Casimir inequalities for a spin-(1, 1, 1, ½) Heisenberg strip with four sites, two triangles and one pendant spin per cell

Each cell n ∈ ℤ has spins aₙ, bₙ, cₙ and dₙ of lengths 1, 1, 1 and ½ (ħ = 1), and

H = Σₙ [2 (aₙ·bₙ + aₙ·aₙ₊₁ + bₙ·cₙ + cₙ·aₙ₊₁) + aₙ·cₙ + cₙ·dₙ].

Bound the ground-state energy per cell, e, in exact rationals by adding angular momenta.

Bounds and percentage ranges are rounded outwards (lower ends down, upper ends up). The gap and percentages come from the printed bounds.

Averaged over n, let x = ⟨aₙ·bₙ⟩, y = ⟨aₙ·cₙ⟩, z = ⟨aₙ·aₙ₊₁⟩, u = ⟨bₙ·cₙ⟩, v = ⟨cₙ·dₙ⟩ and w = ⟨cₙ·aₙ₊₁⟩, so that e = 2x + y + 2z + 2u + v + 2w. A block here is two groups of spins, with one coupling inside each and one between them. The pairs in a group of total length A add up to [A(A + 1) − Σs(s + 1)]/2, and groups of lengths A ≥ B have a scalar product in [−B(A + 1), AB]. A block's lowest level is a linear inequality on the means, and a linear program combines these.

Single bonds give x ≥ −2, y ≥ −2, z ≥ −2, u ≥ −2, v ≥ −1 and w ≥ −2, so e ≥ −4 − 2 − 4 − 4 − 1 − 4 = −19.

Blocks of three spins:
- With a₁ + c₁ of length 0, 1 or 2, 2 b₁·(a₁ + c₁) + a₁·c₁ is at least 0 − 2 = −2, −4 − 1 = −5 or −6 + 1 = −5, so 2x + y + 2u ≥ −5 (the last optimum had −10).
- a₂·(a₁ + c₁) ≥ −1×(2 + 1), so z + w ≥ −3 (was −4).
Then e = (2x + y + 2u) + 2(z + w) + v ≥ −5 − 6 − 1 = −12. An optimal point is x = −3/2, y = 1, z = −3/2, u = −3/2, v = −1, w = −3/2.

Blocks of four spins:
- With a₁ + c₁ of length 0, 1 or 2, 2 (a₁ + c₁)·(b₁ + a₂) + 3 a₁·c₁ is at least 0 − 6 = −6, −6 − 3 = −9 or −12 + 3 = −9, so 2x + 3y + 2z + 2u + 2w ≥ −9.
- a₂·(a₁ + b₂ + a₃) ≥ −1×(3 + 1), so x + 2z ≥ −4 (was −9/2).
- a₂·(a₁ + c₁ + b₂) ≥ −1×(3 + 1), so x + z + w ≥ −4 (was −9/2).
- c₁·(b₁ + d₁ + a₂) ≥ −1×(5/2 + 1), so u + v + w ≥ −7/2 (was −4).
Then e = (1/4)(2x + 3y + 2z + 2u + 2w) + (1/4)(2x + y + 2u) + (1/2)(x + 2z) + (1/2)(x + z + w) + (u + v + w) ≥ −9/4 − 5/4 − 2 − 2 − 7/2 = −11. An optimal point is x = −3/2, y = 1/2, z = −5/4, u = −5/4, v = −1, w = −5/4.

Blocks of five spins:
- a₂·(a₁ + c₁ + b₂ + a₃) ≥ −1×(4 + 1), so x + 2z + w ≥ −5 (was −21/4).
Then e = (1/5)(2x + 3y + 2z + 2u + 2w) + (2/5)(2x + y + 2u) + (4/5)(x + 2z + w) + (4/5)(u + v + w) + (1/5)v ≥ −9/5 − 2 − 4 − 14/5 − 1/5 = −54/5 = −10.8. An optimal point is x = −6/5, y = 2/5, z = −7/5, u = −3/2, v = −1, w = −1. Such blocks of six gain nothing in x, y, z, u, v and w alone.

All two-group blocks of up to six among nine consecutive spins (ordered a₁, b₁, c₁, d₁, a₂, …), with 32 unknowns, give e ≥ −21/2 = −10.5 from 6 inequalities, a separate certificate that is not printed.

From above, take products of blocks in which two groups at full length are coupled to their least total spin. The projection theorem gives the moments, and a bond between blocks has their product. Periods of 1 and 2 cells were searched.
- Single spins, repeated every two cells: point a₁, c₁, b₂, d₂ up and b₁, d₁, a₂, c₂ down. Then x = −1, y = 1, z = −1, u = −1, v = −1/2 and w = −1, so e ≤ −15/2 = −7.5.
- Pairs: nothing lower was found.
- Up to five spins, repeated every two cells: couple b₁ + d₁ + a₂ (spin 5/2) with c₁ to total spin 3/2, pointing down, so that, for example, ⟨c₁·d₁⟩ = −7/10, ⟨b₁·c₁⟩ = −7/5, ⟨dᶻ₁⟩ = −21/50, ⟨bᶻ₁⟩ = −21/25 and ⟨cᶻ₁⟩ = 3/5; likewise b₂ + d₂ + a₃ with c₂, pointing up. Then x = −441/625, y = 63/125, z = −441/625, u = −7/5, v = −7/10 and w = −7/5, so e ≤ −10773/1250 = −8.6184.

Numerically, weighted clusters of 9 spins certify e ≥ −10.428 (0.3 s for the best cluster tried), and a matrix-product state of bond dimension 32 certifies e ≤ −9.752 (2 s). The gap between the rational bounds −21/2 (from all two-group blocks) and −10773/1250 is 1.88, about 19% of |e| ≈ 9.752. By the numerical bounds, the rational lower bound's own error is 3 to 40% of that gap.

The matrix-product state has x = −1.2179, y = 0.8340, z = −1.0617, u = −1.4611, v = −0.6998 and w = −1.2029 (uncertified). Its excess over −54/5, which includes its own error, is the sum of each inequality's slack times its multiplier:

inequality | slack | multiplier | product
2x + 3y + 2z + 2u + 2w ≥ −9 | 1.6148 | 1/5 | 0.3230
2x + y + 2u ≥ −5 | 0.4760 | 2/5 | 0.1904
x + 2z + w ≥ −5 | 0.4558 | 4/5 | 0.3646
u + v + w ≥ −7/2 | 0.1362 | 4/5 | 0.1090
v ≥ −1 | 0.3002 | 1/5 | 0.0600

These products, from the rounded means, add up to 1.0470.

With coupling J on the x, z, u and w bonds, e = Jx + y + Jz + Ju + v + Jw. Keep to coupled pairs. Other blocks then matter too:
- c₁·(a₁ + d₁) ≥ −1×(3/2 + 1), so y + v ≥ −5/2.
- With a₁ + c₁ of length 0, 1 or 2, (a₁ + c₁)·(b₁ + a₂) + 3 a₁·c₁ is at least 0 − 6 = −6, −3 − 3 = −6 or −6 + 3 = −3, so x + 3y + z + u + w ≥ −6.
- c₁·(b₁ + a₂) ≥ −1×(2 + 1), so u + w ≥ −3.

J | optimal x, y, z, u, v, w | e ≥
0 to 1/3 | 0, −3/2, 1/2, −1, −1, −1 | −5/2 − (3/2)J
1/3 to 2/3 | 0, −1, −1/2, −3/2, −1, −1 | −2 − 3J
2/3 to 7/3 | −6/5, 2/5, −7/5, −3/2, −1, −1 | −3/5 − (51/10)J
7/3 to 4 | −1, 3/5, −7/5, −9/5, −1/2, −6/5 | 1/10 − (27/5)J